A particle in an undecomino

· · A · ·
· B C D ·
E F G H I
· J K · ·

A to K are unit squares. Bound the lowest eigenvalue λ of the continuum −∇² in the lettered region, with ψ = 0 on its walls. Which shared edges matter most to the lower bound?

Bounds are rounded outwards (lower ones down, upper ones up). Gaps, losses and percentages come from the printed bounds.

Enlarging the region lowers λ, so the enclosing 5×4 box gives λ ≥ π²(1/25 + 1/16) ≥ 1.011. Rounding it into a disc of the same area 11 also lowers it (Faber–Krahn), so λ ≥ 2.4048²π/11 ≥ 1.651. Along a wall-to-wall chord of length ℓ, the kinetic energy is at least π²/ℓ² per unit probability. Summed over the axis-parallel chords through a point, 1/ℓ² is 1/25 + 1/16 = 41/400 in G; 1/25 + 1/9 = 34/225 in F; 1/16 + 1/9 = 25/144 in C; 1/9 + 1/9 = 2/9 in B; 1/25 + 1/4 = 29/100 in H; 1/16 + 1/4 = 5/16 in K; and no less in A, D, E, I and J. So λ ≥ 41π²/400 ≥ 1.011.

The inscribed 3×2 rectangle BCDFGH gives λ ≤ 13π²/36 ≤ 3.565. A better trial state mixes the normalized ground states of four rectangles, each extended by zero: u₁ on BCDFGH (3×2, level 3.565), u₂ on BCFGJK (2×3, level 3.565), u₃ on EFGHI (5×1, level 10.27) and u₄ on ACGK (1×4, level 10.49). Where they overlap, (∫uᵢuⱼ, ∫∇uᵢ·∇uⱼ) is (0.656, 1.44) for u₁u₂; (0.543, 1.56) for u₁u₃; (0.607, 1.05) for u₁u₄; (0.528, 0.788) for u₂u₃; (0.534, 1.65) for u₂u₄; (0.326, 0.331) for u₃u₄. These are rounded to the safe side, and ψ = 10u₁ + 10u₂ + u₃ + u₄ has ∫ψ² ≥ 378.092 and ∫|∇ψ|² ≤ 1123.382, so λ ≤ 2.972.

Hersch's method gives each shared edge its own number p, and adds p∫ψ² over that edge to the energy on one side and −p∫ψ² on the other, which changes nothing in total. Each square then separates into intervals with these Robin coefficients at their ends (∞ at walls), and λ is at least the lowest square's level. The table gives each interval's two coefficients and its ground state, with rounded constants and coordinates measured within the square, and adds up the exact levels, each rounded down.

square | x ends: ground state | y ends: ground state | level ≥
A | (∞, ∞): sin(πx) | (−2.7, ∞): sinh(2.67(1−y)) | 9.869 − 7.153 = 2.716
B | (∞, −0.7): sin(0.921x) | (−0.5, ∞): sin(1.17(1−y)) | 0.847 + 1.358 = 2.205
C | (0.7, 0.8): cos(1.15x − 0.55) | (−0.3, 2.7): sin(0.927(1−y) + 0.33) | 1.328 + 0.859 = 2.187
D | (−0.8, ∞): sin(0.759(1−x)) | (−0.3, ∞): sin(1.35(1−y)) | 0.576 + 1.829 = 2.405
E | (∞, −2.7): sinh(2.67x) | (∞, ∞): sin(πy) | −7.153 + 9.869 = 2.716
F | (2.7, −0.2): sin(1.02x + 0.36) | (0.9, 0.5): cos(1.11y − 0.68) | 1.033 + 1.225 = 2.258
G | (0.2, 1): cos(0.990x − 0.20) | (1.2, 0.3): cos(1.10y − 0.83) | 0.979 + 1.203 = 2.182
H | (−1, 2.7): sinh(0.805(1−x) + 0.31) | (∞, 0.3): sin(1.74y) | −0.648 + 3.032 = 2.384
I | (−2.7, ∞): sinh(2.67(1−x)) | (∞, ∞): sin(πy) | −7.153 + 9.869 = 2.716
J | (∞, −0.2): sin(1.43x) | (∞, −0.9): sin(0.542y) | 2.050 + 0.294 = 2.344
K | (0.2, ∞): sin(1.69(1−x)) | (∞, −1.2): sinh(0.790y) | 2.851 − 0.625 = 2.226

Hence λ ≥ 2.182, set by G. Subdividing tightens this. Each row below uses the optimal p on its grid for the lower bound, and Rayleigh–Ritz with piecewise biquadratic functions for the upper one. Graded parts grow as 1:3:5:… from both ends.

parts per side | numbers p | functions | lower | upper | gap/upper | time
1 | 13 | 27 | 2.246 | 2.493 | 9.9% | 8 ms
2 equal | 70 | 141 | 2.316 | 2.465 | 6.0% | 20 ms
4 equal | 316 | 633 | 2.379 | 2.452 | 3.0% | 50 ms
8 equal | 1336 | 2673 | 2.413 | 2.447 | 1.4% | 0.2 s
8 graded | 1336 | 2673 | 2.427 | 2.444 | 0.70% | 0.2 s
16 graded | 5488 | 10977 | 2.4383 | 2.4430 | 0.19% | 0.8 s

The certificate's 2.182 closes 67% of the gap between Faber–Krahn's 1.651 and the upper bound 2.4430.

The undivided squares give 2.246 with optimal p. Here one edge at a time is held at p = 0, a plain Neumann cut, and the others are re-optimized.

edge | size of its best p | λ ≥ | loss
A–C | 2.78 | 1.906 | 0.340
E–F | 2.78 | 1.921 | 0.325
G–K | 1.19 | 1.972 | 0.274
G–H | 1.07 | 1.996 | 0.250
F–J | 0.94 | 2.102 | 0.144
C–D | 0.84 | 2.114 | 0.132
B–C | 0.61 | 2.156 | 0.090
B–F | 0.58 | 2.165 | 0.081
H–I | 2.78 | 2.181 | 0.065
F–G | 0.28 | 2.203 | 0.043
C–G | 0.25 | 2.209 | 0.037
D–H | 0.32 | 2.230 | 0.016
J–K | 0.19 | 2.242 | 0.004